The occupation of 3π in cyanate from density matrices under an energy cap

Cyanate, NCO⁻, is linear, in the order N–C–O along z. It has N–C = 1.19 Å and C–O = 1.23 Å. Ĥ is the Coulomb Hamiltonian of 10 electrons (12 more are frozen) in 9 orbitals: 1π⁴ 7σ² 2π⁴ of Hartree–Fock (RHF) in aug-cc-pVDZ, and the 4 virtual combinations closest to the STO-3G space. Its rounded integrals define a finite-basis problem, not the continuum one. Energies are in mEh, with totals counted from E(RHF) = −167.236 Eh. The Fock levels are 1π −358 (54% on O), 7σ −314 (88% on N), 2π −159 (57% on N), 3π 598 (55% on C), 8σ 806 (54% on C) and 9σ 1576 (51% on C). Percentages are uncertified weights of orbitals on atoms and, below, of vectors in excitations i → a of the RHF determinant (only the largest are listed).

ψ is the lowest of 1386 ¹A₁ states (in C₂v), and A is the occupation of 3π, the number of electrons in that shell. Operators are projected on these states. Enclose ⟨A⟩ in ψ by semidefinite programs over the 504 elements of the one- and two-electron density matrices, given the electron number N, the spin S and an upper bound U on the energy. Bounds are rounded outwards. Widths are taken from the printed bounds; other table entries, intermediate steps and diagnostics use unrounded values.

The one-electron matrix of A has the rounded eigenvalues 0 (×7), 1 (×2). Filling the unrounded ones from either end with 5 pairs gives A₋ = 0 ≤ A ≤ A₊ = 4. Every state has ⟨O†O⟩ ≥ 0 for O ~ aa (D), a†a† (Q) and a†a (G), and ⟨O†O + OO†⟩ ≥ 0 for aaa (T1) and a†aa (T2). For O ~ a†a that keep its spin and spatial symmetry, the eigenstate ψ also obeys 9 Brillouin equations ⟨[Ĥ, O]⟩ = 0 (B) and, being the lowest, stability, ⟨[O†, [Ĥ, O]]⟩ ≥ 0 (St). So ⟨A⟩ lies between the extremes of A over all density matrices that pass these tests and have ⟨Ĥ⟩ ≤ U; no gap is needed. With U = −89.09, from full CI, verified dual solutions give these intervals, whose widths are in units of 0.106, the distance from RHF's 0 to the uncertified true 0.106:
conditions | largest block | seconds | energy ≥ | ⟨A⟩ | width
D and occupations ≤ 2 | 18 | 0.46 | −6797 | [A₋, A₊] | 38
DQ | 18 | 0.82 | −668 | [0.00, 3.04] | 29
DQG | 27 | 2.0 | −101 | [0.04, 0.23] | 1.8
DQG + B | 27 | 2.0 | −101 | [0.04, 0.23] | 1.8
DQG + T1 + T2 | 189 | 75 | −89.75 | [0.088, 0.131] | 0.41
DQG + T1 + T2 + B | 189 | 72 | −89.75 | [0.088, 0.131] | 0.41

B removes under 3% of the DQG width. It cannot raise the energy bound, since the relaxed set is closed under orbital rotations. T1 and T2 take the distance from that bound to U from 11.91 to 0.66, for which a square-root law predicts a width of 0.19×√(0.66/11.91) ≈ 0.045; it is 0.043. Keeping occupations between 0 and 2, DQG + B gives [0.03, 0.27] without D, [0.03, 0.37] without Q and [0.00, 3.01] without G.

On states of this N and S, with the squares O†O sorted by O's spin, the DQG certificates read, with rounded multipliers, A − 0.04 ⪰ 0.00233(U − Ĥ) + squares, whose mean in ψ includes 56% from singlet G, 16% from triplet G and 13% from singlet Q; and 0.23 − A ⪰ 0.00565(U − Ĥ) + squares, whose mean in ψ includes 59% from singlet G, 16% from singlet Q and 10% from triplet G. DQG's extreme one-electron density matrices (uncertified) differ most in:
element | of A | at the minimum | in ψ | at the maximum
3π (one orbital) | 1 | 0.022 | 0.053 | 0.114
2π (one orbital) | 0 | 1.983 | 1.962 | 1.913
1π–3π | 0 | 0.020 | 0.033 | 0.056
1π (one orbital) | 0 | 1.990 | 1.985 | 1.967
The minimum has |⟨[Ĥ, O]⟩| = 17 for the rotation of 1π into 3π, and a violated doublet T2 condition, led by a†(8σ) a(8σ) a(1π). The maximum has |⟨[Ĥ, O]⟩| = 20 for the rotation of 1π into 3π, and a violated doublet T2 condition, led by a†(8σ) a(8σ) a(3π).

Looser caps give these intervals, beside the extremes over genuine states under the same cap:
cap U | all ¹A₁ states (uncertified) | DQG | DQG + B | DQG + B + St
none | – | [A₋, A₊] | [A₋, A₊] | [A₋, 3.52]
0 (RHF) | [0.00, 0.49] | [A₋, 0.57] | [A₋, 0.56] | [A₋, 0.56]
−82.4 (CISD) | [0.05, 0.18] | [0.03, 0.27] | [0.03, 0.27] | [0.03, 0.27]
−89.09 (full CI) | [0.1040, 0.1083] | [0.04, 0.23] | [0.04, 0.23] | [0.04, 0.23]

With no cap, B and St leave 88% of DQG's interval, and B alone 100%.